The magnetization curve of the spin-(1, ½) XXZ sawtooth chain

Each cell n ∈ ℤ has spins aₙ and bₙ of lengths 1 and ½ (ħ = 1), and

H = H₀ − h Sᶻ_total, with H₀ = Σₙ [aˣₙbˣₙ + aʸₙbʸₙ + bˣₙaˣₙ₊₁ + bʸₙaʸₙ₊₁ + 1.5 (aᶻₙbᶻₙ + bᶻₙaᶻₙ₊₁) + 0.5 (aˣₙaˣₙ₊₁ + aʸₙaʸₙ₊₁) + 0.75 aᶻₙaᶻₙ₊₁].

Bound M, the ground state's Sᶻ per cell, for h ≥ 0.

Bounds on energies, M and h are rounded outwards (lower ones down, upper ones up). Widths come from the printed bounds.

Let e(h) be the ground-state energy per cell. At h = 2.4, the translates of

K = 0.7 (aˣ₁bˣ₁ + aʸ₁bʸ₁) + 0.3 (aˣ₂bˣ₂ + aʸ₂bʸ₂) + bˣ₁aˣ₂ + bʸ₁aʸ₂ + 0.9 aᶻ₁bᶻ₁ + 0.6 aᶻ₂bᶻ₂ + 1.5 bᶻ₁aᶻ₂ + 0.5 (aˣ₁aˣ₂ + aʸ₁aʸ₂) + 0.75 aᶻ₁aᶻ₂ − 0.8 aᶻ₁ − 1.6 aᶻ₂ − 1.8 bᶻ₁ − 0.6 bᶻ₂

add up to H. The lowest sectors of K begin at −1.473 for total Sᶻ = −1 (8 states), −2.483 for 0 (10), −2.523 for 1 (8) and −2.515 for 2 (4). So e(2.4) ≥ −2.523.

Below, L ≤ e comes in the same way from clusters of up to seven spins, with the best added operator that cancels between translates. These are separate certificates, which are not printed, and L(2.4) = −2.441 improves on the bound from K. A matrix-product state with ⟨H₀⟩ ≤ ε and magnetization m (both rounded safely) gives e ≤ U = ε − hm, rounded up. Reversing all spins shows that M ≥ 0 for h > 0. A ground state at h is a trial state at h′, so (h′ − h)M ≤ U(h) − L(h′), and the best h′ on each side gives the last column. A cluster certificate proves M = 1.5 for h > 4.001.

h | ε | m | U | L | proved M
0 | −1.481 | 0 | −1.481 | −1.524 | within ±0.18
0.4 | −1.4521 | 0.1666 | −1.5187 | −1.55 | 0 to 0.32
0.8 | −1.238 | 0.5 | −1.638 | −1.64541 | 0.22 to 0.51
1.2 | −1.238 | 0.5 | −1.838 | −1.841 | 0.481 to 0.503
1.6 | −1.238 | 0.5 | −2.038 | −2.041 | 0.492 to 0.504
2 | −1.238 | 0.5 | −2.238 | −2.241 | 0.496 to 0.508
2.4 | −1.238 | 0.5 | −2.438 | −2.441 | 0.49 to 0.60
2.8 | −0.6154 | 0.7294 | −2.6577 | −2.677 | 0.54 to 0.86
3.2 | −0.2265 | 0.8603 | −2.9794 | −2.999 | 0.75 to 0.95
3.6 | 0.2501 | 1 | −3.3499 | −3.359 | 0.87 to 1.01
4 | 0.25001 | 1 | −3.74999 | −3.75001 | 0.97 to 1.5
4.4 | 2.25 | 1.5 | −4.35 | −4.35 | 1.5

The trial energy −1.238 − 0.5h exceeds L(0.8) by at most 0.00741 and L(2.4) by at most 0.003, so 0.5 − 0.00741/(h − 0.8) ≤ M ≤ 0.5 + 0.003/(2.4 − h) in between. For 1.2 ≤ h ≤ 2, this keeps M within 0.481 to 0.508, where 1/2 is 1/3 of saturation. The trial state at h = 0.8 has, averaged over n, ⟨aᶻₙ⟩ = 0.691, ⟨bᶻₙ⟩ = −0.191, ⟨aˣₙbˣₙ + aʸₙbʸₙ⟩ = −0.382, ⟨bˣₙaˣₙ₊₁ + bʸₙaʸₙ₊₁⟩ = −0.382, ⟨aᶻₙbᶻₙ⟩ = −0.283, ⟨bᶻₙaᶻₙ₊₁⟩ = −0.283, ⟨aˣₙaˣₙ₊₁ + aʸₙaʸₙ₊₁⟩ = 0.148 and ⟨aᶻₙaᶻₙ₊₁⟩ = 0.402.

The trial energy 0.25001 − h exceeds L(3.6) by at most 0.00901 and L(4) by at most 0.00002, so 1 − 0.00901/(h − 3.6) ≤ M ≤ 1 + 0.00002/(4 − h) in between. For 3.7 ≤ h ≤ 3.9, this keeps M within 0.909 to 1.001, where 1 is 2/3 of saturation. The trial state at h = 4 has, averaged over n, ⟨aᶻₙ⟩ = 0.750, ⟨bᶻₙ⟩ = 0.250, ⟨aˣₙbˣₙ + aʸₙbʸₙ⟩ = −0.250, ⟨bˣₙaˣₙ₊₁ + bʸₙaʸₙ₊₁⟩ = −0.250, ⟨aᶻₙbᶻₙ⟩ = 0.125, ⟨bᶻₙaᶻₙ₊₁⟩ = 0.125, ⟨aˣₙaˣₙ₊₁ + aʸₙaʸₙ₊₁⟩ = 0.000 and ⟨aᶻₙaᶻₙ₊₁⟩ = 0.500.

At h = 1.6, the rows 1.2 and 2.4 give (−1.841 + 2.038)/0.4 ≤ M ≤ (−2.038 + 2.441)/0.8. That interval depends on the cluster (a run of sites in the order a₁, b₁, a₂, …) as follows. The row a₁…b₂ beats the −2.523 of K on the same cluster, because K has only simple weights and no other added operator.

best of up to three clusters of each length, by the sum of both L | L(1.2) | L(2.4) | M(1.6) | width, as a part of saturation | time
a₁b₁a₂ | −2.009 | −2.628 | 0.07 to 0.74 | 45% | 0.07 s
a₁…b₂ | −1.92 | −2.519 | 0.29 to 0.61 | 21% | 0.09 s
a₁…a₃ | −1.853 | −2.452 | 0.462 to 0.518 | 3.7% | 0.2 s
a₁…b₃ | −1.845 | −2.4427 | 0.482 to 0.506 | 1.6% | 0.3 s
first table (up to 7 spins) | −1.841 | −2.441 | 0.492 to 0.504 | 0.80% | 3 s

The rounded table can't prove an exactly flat plateau, but it limits how wide one can be. A state of magnetization M has ⟨H₀⟩ ≥ L + hM for every row of the first table. To be a ground state it must lie at or below every trial energy, which is possible only between the fields listed here for chosen values of M, and in any case not beyond the saturation bound 4.001.

M | ⟨H₀⟩ ≥ | lowest h | highest h
0 | −1.524 | 0 | (−1.4521 + 1.524)/0.1666 ≤ 0.44
1/2 | −1.241 | (−1.241 + 1.4521)/(0.5 − 0.1666) ≥ 0.63 | (−0.6154 + 1.241)/(0.7294 − 0.5) ≤ 2.73
1 | 0.24999 | (0.24999 + 0.2265)/(1 − 0.8603) ≥ 3.41 | (2.25 − 0.24999)/(1.5 − 1) ≤ 4.01